From density inequalities to an energy bound: Cu¹⁸⁺

Cu¹⁸⁺ (sodium-like copper) has 11 electrons and a fixed nucleus, with H = Σᵢ(−½∇ᵢ² − 29/rᵢ) + W (continuum, nonrelativistic, atomic units), where W sums 1/rᵢⱼ over 55 pairs. A state with density ρ has kinetic energy T ≥ K∫ρ^(5/3) with K = 2.235 (Lieb–Thirring, with Frank, Hundertmark, Jex and Nam's constant), and ⟨W⟩ ≥ D(ρ) − C∫ρ^(4/3) with C = 1.68 (Lieb–Oxford), where D is the Hartree energy. Use them to bound Cu¹⁸⁺'s lowest energy E.

Bounds are rounded outwards (lower ones down, upper ones up). Gaps and percentages come from the printed numbers.

The Hartree–Fock determinant [Ne] 3s ²S gives E ≤ −1467.7. It has T = 1467.7 against K∫ρ^(5/3) = 1066.9, and a repulsion 46.7 below its Hartree energy against the allowance C∫ρ^(4/3) = 97.4 (ρ spherically averaged). So Lieb–Thirring gives away 400.8, or 27% of T, and Lieb–Oxford 50.7.

Without W, Lieb–Thirring gives E ≥ −1.471 × 29² × 11^(1/3) ≥ −2752, where the exact shells give −29²(2/2 + 8/8 + 1/18) ≥ −1728.8. To keep W, use D(ρ) ≥ ∫Vρ − D(σ), which drops D(ρ − σ) ≥ 0. Here σ is a sum of Gaussians of charges q and radii a, with the potential V = Σq erf(r/a)/r. Then E ≥ 11μ − D(σ) + ∫min[Kρ^(5/3) − Cρ^(4/3) − (29/r − V + μ)ρ], minimized over ρ at each point. With (q, a) = (0.11, 0.0044), (0.75, 0.021), (2.6, 0.065), (7.5, 0.17) and μ = −44, E ≥ −2476. That is still 747.2 below the bare shells.

Instead, apply Lieb–Thirring only to a share ε of T, just to tame the concave term, and keep the rest exact. As f(ρ) = εKρ^(5/3) − Cρ^(4/3) ≥ −C²ρ/(4εK), that costs about εT + 11C²/(4εK) = 1467.7ε + 3.47/ε, which suggests ε ≈ 0.049. The full bound is best at ε = 0.047, which leaves 11 electrons in h = −0.4765∇² − 29/r + V − C²/(0.188K), a shift of about 6.72. Then (q, a) = (1.4, 0.032), (6.6, 0.15), (2.9, 0.33) gives D(σ) ≤ 291.84 (the unrounded sum of self-energies near 24.4, 116, 10.2 and cross terms near 68.0, 13.8, 59.6) and, per electron, the lower bounds 1s² −360.77, 2s² −68.85, 2p⁶ −64.04, 3s −30.44, so E ≥ −1273.92 − 291.84 ≥ −1565.8.

A better line under f is a tangent to its convex envelope g, taken at the local value of σ: f(ρ) ≥ g(σ) + g′(σ)(ρ − σ). For ε = 0.06, g = f above ρ = (C/(2εK))³ = 246, where the determinant has about 2.4 electrons. Now h = −0.47∇² − 29/r + V + g′(σ), with (q, a) = (0.44, 0.023), (1.2, 0.044), (7.2, 0.16), (2.1, 0.38). The tables give its terms at a few radii (adding V's parts as rounded), and then its filled levels beside the unscreened ones.

r | σ | V | g′(σ)
0.05 | 1050 | 8.8 + 21.4 + 49.2 + 6.2 = 85.6 | 0.322
0.1 | 234 | 4.4 + 12.0 + 44.9 + 6.1 = 67.4 | −5.26
0.2 | 71.4 | 2.2 + 6.0 + 33.2 + 5.7 = 47.1 | −5.26
0.5 | 1.24 | 0.9 + 2.4 + 14.4 + 3.9 = 21.6 | −5.26
1 | 0.00675 | 0.4 + 1.2 + 7.2 + 2.1 = 10.9 | −5.26

subshell | electrons | −29²/(1.88n²) | determinant's orbital energy | level ≥
1s | 2 | −447 | −355 | −351.36
2s | 2 | −112 | −65.3 | −67.27
2p | 6 | −112 | −60.2 | −63.11
3s | 1 | −49.7 | −24.4 | −29.08

With D(σ) ≤ 294.72 (the unrounded sum of self-energies near 3.36, 13.1, 129, 4.63 and cross terms near 12.0, 22.1, 2.74, 58.8, 7.43, 41.4) and ∫[σg′(σ) − g(σ)] ≤ 15.57, E ≥ −1245.00 − 294.72 − 15.57 ≥ −1555.3. Other shares, with σ refitted, give:

ε | constant shift: E ≥ | tangent: E ≥ | gain
0.01 | −1783.4 | −1783.3 | 0.1
0.03 | −1581.4 | −1580.2 | 1.2
0.1 | −1614.4 | −1565.1 | 49.3
0.2 | −1794.5 | −1609.0 | 185.5

Evaluating each step in the determinant splits the gap (uncertified):

step | constant, ε = 0.047 | tangent, ε = 0.06
Lieb–Oxford | 50.7 | 50.7
Lieb–Thirring on εT | 18.8 | 24.0
replacing f by a line | 26.6 | 11.3
D(ρ − σ) | 0.1 | 0.1
the rest (orbital relaxation, mesh and rounding) | 1.9 | 1.5

The pointwise, constant and tangent bounds miss the determinant by 69%, 6.7% and 6.0% of its energy. In the last, Lieb–Oxford causes 58% of the gap. The bound −1555.3 closes 66% of the bare shells' gap. Onsager's smearing, which needs no share of T, gives the best bound, E ≥ −1507.4. The pointwise, constant and tangent bounds took 0.4, 0.5 and 5 seconds, but the constant one started from the σ of Onsager's bound, which took 2.